BC₃²²⁺ as a rectangle: a lower bound from the local energy of a combination of Slater functions

An electron moves around these fixed nuclei, with positions (x, y, z) in bohr:
  1: charge 5 at (0.219, 0.156, 0)
  2: charge 6 at (0.219, −0.124, 0)
  3: charge 6 at (−0.173, 0.156, 0)
  4: charge 6 at (−0.173, −0.124, 0)
E is the ground-state energy. In atomic units, without the constant repulsion between the nuclei, H = −∇²/2 + V, where V is the sum over the nuclei of −(charge)/(distance from the nucleus). Write Δ for ∇².
A variational calculation with many Gaussians gives E ≈ −73.02 (computed). The task is to prove a lower bound without a basis set.

Terms that are alike share a coefficient, and are written as sums:
  Σ is over all the nuclei
  Σ_K is over the pair (1, 2), 0.28 apart
  Σ_L is over the pair (3, 4), 0.28 apart
  Σ_M is over the pair (1, 3), 0.39 apart
  Σ_N is over the pair (2, 4), 0.39 apart
  Σ_P is over the pair (2, 3), 0.48 apart
Inside a sum, a is the electron's distance from the first nucleus and b from the second. So |∇a| = 1 and Δa = 2/a, and c = ∇a·∇b is the cosine of the angle between the directions to the two nuclei. Also r² = x² + y² + z².

For a positive function P, which may have cusps but no kink across a surface, the local energy of φ = P is
  W = Hφ/φ = V − ΔP/(2P).
For any state ψ, integration by parts gives ⟨ψ|H − W|ψ⟩ = ∫|∇ψ − ψ∇φ/φ|²/2 ≥ 0, so E ≥ inf W (Barta's inequality). If P is a linear combination of fixed functions, W ≥ a given bound is one linear constraint on the coefficients for each point, so the best bound comes from linear programs, and needs no integrals. Only a few constraints are active. Adding a multiple of f to P changes W at the rate ((V − W)f − Δf/2)/P. The sum of these rates, weighted by the active constraints' Lagrange multipliers, is the rate at which the best bound starts to change, so it gives the coefficient's sign. The exception is an f that outgrows P far away, as a negative coefficient would then make P negative. Limits are for ε → 0⁺. Where W diverges, the constraint is that its leading coefficient is not negative, and the rates are those of that coefficient. The rates use the printed coefficients. Multipliers and optimized values are only computed. The multipliers add up to 1, apart from those where W diverges, and negligible ones are left out. “Proved” means that P > 0 and W ≥ the bound were verified for all configurations by interval arithmetic on boxes, with 1/r as a coordinate far away, and with each pole bounded through its coefficient. Proved bounds are rounded down, and the gaps and their percentages come from the bounds and E as printed.

Far away, W tends to −k²/2 if P falls off as exp(−kr), so the bound can only approach E if k ≤ √(−2E) ≈ 12.1. Start with equal orbitals on all the nuclei, P = Σ(exp(−11a)). At a nucleus, W has a pole with coefficient 11/P minus the charge. For one nucleus of each kind:
  nucleus 1: P ≈ 1.064, coefficient 5.338
  nucleus 2: P ≈ 1.064, coefficient 4.338
  nucleus 3: P ≈ 1.064, coefficient 4.338
  nucleus 4: P ≈ 1.064, coefficient 4.338
No pole is negative, and E ≥ −111 is proved, which leaves a gap of 38 to the computed E. W is lowest at (0.02, 0.01, 0), 0.23 from nucleus 4, which is constraint (1).

Each new term comes from a scan of simple ones, with exponents and constants sized from the variational calculation. Every candidate in turn is added, with all the coefficients roughly optimized, and is set aside if that fails or makes them very large. One of the rest is picked by how close its bound comes to the computed E, with a penalty for a long formula. The other candidates shown are sampled afterwards, favouring those that gain, but leaving out any that beat it or nearly tie. Pairs of the candidates shown are tried too, though some may be skipped. A pair is kept only if it looks clearly better than those tried that include the term picked and have no tiny coefficient. These tries are reported only when they are adopted.

Round 1. About 200 candidates are tried for a term βf, including these:
  f = Σ_N(exp(−5.5a − 5.5b)), Δf = Σ_N((−11/a − 11/b + 60.5(1 + c)) exp(−5.5a − 5.5b)).
  f = Σ_M((a + b)² exp(−5.5a − 5.5b)), Δf = Σ_M((4(a + b)/a − 11(a + b)²/a + 4(a + b)/b − 11(a + b)²/b + 4(1 + c) − 44(1 + c)(a + b) + 60.5(1 + c)(a + b)²) exp(−5.5a − 5.5b)). It outgrows P far away, so β ≥ 0.
  f = Σ_L(ab exp(−5.5a − 5.5b)), Δf = Σ_L((2a/b + 2b/a − 11a(2 + c) − 11b(2 + c) + 2c + 60.5ab(1 + c)) exp(−5.5a − 5.5b)). It outgrows P far away, so β ≥ 0.
  f = exp(−11√(0.1 + r²)), Δf = (121r²/(0.1 + r²) + 11r²/((0.1 + r²)√(0.1 + r²)) − 33/√(0.1 + r²)) exp(−11√(0.1 + r²)).
With all the coefficients optimized again:
  f | rate at (1) | best β | bound
  Σ_N(exp(−5.5a − 5.5b)) | 11 | 7.8 | −100
  Σ_M((a + b)² exp(−5.5a − 5.5b)) | 1.8 | 26 | −96
  Σ_L(ab exp(−5.5a − 5.5b)) | 0.60 | 57 | −97
  exp(−11√(0.1 + r²)) | 7.2 | 23 | −91
Keep exp(−11√(0.1 + r²)), so that P = Σ(exp(−11a)) + β exp(−11√(0.1 + r²)).
With β = 20, E ≥ −91.1 is proved, which leaves a gap of 18.
At the optimum, the active constraint is:
  (1) (0.22, 0, 0), 0.12 from nucleus 2: multiplier 1

Round 2. About 190 candidates are tried for a term γf, including these:
  f = x² exp(−11√(0.1 + r²))/(0.1 + r²), Δf = (2/(0.1 + r²) − 77x²/((0.1 + r²)√(0.1 + r²)) − 14x²/(0.1 + r²)² + 121r²x²/(0.1 + r²)² + 55r²x²/((0.1 + r²)²√(0.1 + r²)) + 8r²x²/(0.1 + r²)³) exp(−11√(0.1 + r²)).
  f = Σ_M(exp(−11b)/(0.5 + a)), Δf = Σ_M((−22/(b(0.5 + a)) + 121/(0.5 + a) − 2/(a(0.5 + a)²) + 22c/(0.5 + a)² + 2/(0.5 + a)³) exp(−11b)).
  f = Σ_M(exp(−11b)/(0.2 + a)), Δf = Σ_M((−22/(b(0.2 + a)) + 121/(0.2 + a) − 2/(a(0.2 + a)²) + 22c/(0.2 + a)² + 2/(0.2 + a)³) exp(−11b)).
  f = z² exp(−11√(0.03 + r²))/(0.03 + r²), Δf = (2/(0.03 + r²) − 77z²/((0.03 + r²)√(0.03 + r²)) − 14z²/(0.03 + r²)² + 121r²z²/(0.03 + r²)² + 55r²z²/((0.03 + r²)²√(0.03 + r²)) + 8r²z²/(0.03 + r²)³) exp(−11√(0.03 + r²)).
  f = Σ_K((a − b) exp(−11a)), Δf = Σ_K((2/a − 2/b − 44 + 22b/a + 121a − 121b + 22c) exp(−11a)).
With all the coefficients optimized again:
  f | rate at (1) | best γ | bound
  x² exp(−11√(0.1 + r²))/(0.1 + r²) | 0.36 | 27 | −84.0
  Σ_M(exp(−11b)/(0.5 + a)) | −1.0 | no gain (meaning under about 1% of what is left to gain)
  Σ_M(exp(−11b)/(0.2 + a)) | −2.0 | no gain
  z² exp(−11√(0.03 + r²))/(0.03 + r²) | −0.79 | −4.5 | −88.5
  Σ_K((a − b) exp(−11a)) | 5.6 | 1.6 | −90.4
Keep x² exp(−11√(0.1 + r²))/(0.1 + r²), so that P = Σ(exp(−11a)) + β exp(−11√(0.1 + r²)) + γx² exp(−11√(0.1 + r²))/(0.1 + r²).
With γ = 30 and β = 21, E ≥ −84.2 is proved, which leaves a gap of 11.
At the optimum, the active constraints are:
  (1) (−0.142, 0.077, 0), 0.085 from nucleus 3: multiplier 0.62
  (2) (−0.03, 0.18, 0), 0.15 from nucleus 3: multiplier 0.38

Round 3. So far k = 11. Try other values in P = Σ(exp(−ka)) + β exp(−k√(0.1 + r²)) + γx² exp(−k√(0.1 + r²))/(0.1 + r²), optimizing the coefficients for each:
  k = 8.7: −87.98
  k = 9.6: −86.11
  k = 10: −85.37
  k = 11: −84.01
  k = 12: −83.95
Keep k = 12, so that P = Σ(exp(−12a)) + β exp(−12√(0.1 + r²)) + γx² exp(−12√(0.1 + r²))/(0.1 + r²).
With γ = 50 and β = 38, E ≥ −84.1 is proved, which leaves a gap of 11.

So far, P = Σ(exp(−12a)) + 38 exp(−12√(0.1 + r²)) + 50x² exp(−12√(0.1 + r²))/(0.1 + r²)
gives E ≥ −84.1. The gap is 15% of the binding energy, −E.

The search went further. Those steps are left out, as each gained little or was not proved, but they did lead to a better bound. The best one proved is E ≥ −80.3, which leaves a gap of 7.3, and comes from
  P = Σ(exp(−12a)) + 27 exp(−12√(0.1 + r²)) + 80x² exp(−12√(0.1 + r²))/(0.1 + r²) + 1.4 Σ_M(exp(−6a − 6b)) + 1.5 Σ_N(exp(−6a − 6b)) + 4 Σ_P((a + b) exp(−6a − 6b)).